Bounds on the strength of the ²A₁ → ²B₁ line of nitrogen dioxide

Nitrogen dioxide, NO₂, lies in the yz plane, with z pointing from N along the bisector of its two equal bonds. It has N–O = 1.19 Å and ∠ONO = 135°. Ĥ is the Coulomb Hamiltonian of 17 electrons (6 more are frozen) in 11 orbitals: 3a₁² 2b₂² 4a₁² 5a₁² 3b₂² 1b₁² 4b₂² 1a₂² 6a₁¹ of Hartree–Fock (ROHF) in cc-pVDZ, and the lowest 2 of the 3 virtual combinations closest to the STO-3G space. Its rounded integrals define a finite-basis problem, not the continuum one. Energies are in mEh, with totals counted from E(ROHF) = −204.041 Eh. The spin-averaged Fock levels are 3a₁ −1663 (57% on O), 2b₂ −1483 (67% on O), 4a₁ −912 (81% on O), 5a₁ −776 (60% on O), 3b₂ −773 (83% on O), 1b₁ −756 (53% on O), 4b₂ −544 (100% on O), 1a₂ −521 (100% on O), 6a₁ −223 (51% on N), 2b₁ 139 (53% on N) and 7a₁ 586 (52% on O). Percentages are uncertified weights of orbitals on sets of like atoms and, below, of vectors in excitations i → a of the ROHF determinant (only the largest are listed). The active orbitals are then relaxed to minimize the mean energy of the two states below (CASSCF), and keep their names.

ψ₀ is the lowest of 1391 ²A₁ states and ψ₁ the lowest of 1346 ²B₁ states (in C₂v), ω above it. Bound T = |⟨ψ₁|Σx|ψ₀⟩|, with the sum over electrons, in bohr, and this component's oscillator strength f = ⅔ωT² (ω in Eh), given sharp floors under the next level of each symmetry. The trial pairs φ₀, φ₁ start from the determinant with ROHF's occupations and its best combination of single excitations (rank 0/1), and are improved by the Ritz method in their Krylov spaces. Bounds are rounded outwards. Widths are taken from the printed bounds; other table entries, intermediate steps and diagnostics use unrounded values.

As an exception, the bounds on f come from the printed ones on T and ω. The sines s₀ and s₁ and the margin e are rounded up, and the percentage after “at least” down.

ψ₁ is 84% 6a₁ → 2b₁. The second levels, rounded down and proved by untimed Cholesky factorizations, are β = 182 for ²A₁ (62% 5a₁ → 6a₁) and 178 for ²B₁ (67% 1b₁ → 6a₁). Filling the highest eigenvalues of x in these orbitals, 0.74, 0.65, 0.64, 0, 0, 0, 0, 0 and −0.64, with 17 electrons gives ‖Σx‖ ≤ 3.5.

A trial state with mean energy E and spread σ is within an angle tan θ ≤ σ/(β − E) of its target; call the resulting sines s₀ and s₁. Let t = |⟨φ₁|Σx|φ₀⟩|, and let Δ_j = √(‖Σx φ_j‖² − t²) be the size of whatever else the operator makes of φ_j. Splitting each ψ along and across its φ, Cauchy–Schwarz puts T within e = s₁Δ₀ + s₀Δ₁ + s₀s₁‖Σx‖ of t cos θ₀ cos θ₁.

At Krylov 12, tan θ₀ ≤ 3.449/(182 + 131.801) and tan θ₁ ≤ 5.104/(178 + 30.946), so s₀ = 0.0110 and s₁ = 0.0245. There t = 0.1014, Δ₀ = 0.876 (77% 4a₁ → 2b₁ and 5.8% 1b₁ → 7a₁) and Δ₁ = 0.713 (56% 4a₁ 6a₁ → 2b₁² and 11% 6a₁ → 7a₁). So e = 0.0245×0.876 + 0.0110×0.713 + 0.0110×0.0245×3.5 ≈ 0.031, and T lies between 0.9996×0.1014 − e and 0.1014 + e, in [0.071, 0.132]. Temple's corrections σ²/(β − E) are 0.0379 and 0.125, which put ω in [100.73, 100.90] about E₁ − E₀ = 100.855.
trial pair | dimensions | ms | t | Δ₀ | Δ₁ | s₀ | s₁ | T | ω | f
rank 0/1 | 1/10 | 0.5 | 0.1335 | 0.888 | 0.721 | 0.943 | 0.992 | [0, 5.0] | [−3620, 1453] | ≤ 25
Krylov 2 | 2/2 | 9 | 0.1258 | 0.875 | 0.717 | 0.664 | 0.821 | [0, 3.3] | [−254, 318] | ≤ 2.4
Krylov 4 | 4/4 | 17 | 0.1123 | 0.870 | 0.712 | 0.298 | 0.419 | [0, 1.2] | [58, 131] | [0, 0.13]
Krylov 6 | 6/6 | 26 | 0.1027 | 0.875 | 0.713 | 0.139 | 0.204 | [0, 0.48] | [92, 108] | [0, 0.017]
Krylov 8 | 8/8 | 35 | 0.09928 | 0.878 | 0.714 | 0.0543 | 0.107 | [0, 0.26] | [98.6, 102.0] | [0, 0.0046]
Krylov 12 | 12/12 | 51 | 0.1014 | 0.876 | 0.713 | 0.0110 | 0.0245 | [0.071, 0.132] | [100.73, 100.90] | [0.00033, 0.00118]
Krylov 16 | 16/16 | 68 | 0.1020 | 0.876 | 0.712 | 0.00177 | 0.00423 | [0.0969, 0.1070] | [100.841, 100.847] | [0.00063, 0.00077]
Krylov 24 | 24/24 | 100 | 0.1016 | 0.876 | 0.712 | 5.32×10⁻⁵ | 0.000207 | [0.10142, 0.10187] | [100.845, 100.846] | [0.000691, 0.000698]

At Krylov 24, 83% of e comes from the upper state's angle alone; the upper state is 209 below its β, and the lower one 314. T's interval, of first order in the errors, is 0.44% of its middle wide, while ω's, of second order, is 0.00099%. This space has no diffuse or outer correlating orbitals, so the real line can lie far from the model's. The starting pair gives f = 0.00121, at least 73% too high.

Varying N–O, with new orbitals, Krylov 24 gives (omitting any geometry where the exact T or ω is too small, or ψ₁ is far from the starting φ₁):
N–O | upper state | s₀ | s₁ | T | ω
1.00 Å | 91% 6a₁ → 2b₁ | 5.39×10⁻⁶ | 2.64×10⁻⁵ | [0.160715, 0.160769] | [159.961, 159.962]
1.19 Å | 84% 6a₁ → 2b₁ | 5.32×10⁻⁵ | 0.000207 | [0.10142, 0.10187] | [100.845, 100.846]
1.40 Å | 70% 6a₁ → 2b₁ and 10% 5a₁ → 2b₁ | 0.000862 | 0.00327 | [0.0578, 0.0651] | [64.580, 64.582]

So T falls at each step from 1.00 Å to 1.40 Å. The energy ω falls at each step from 1.00 Å to 1.40 Å.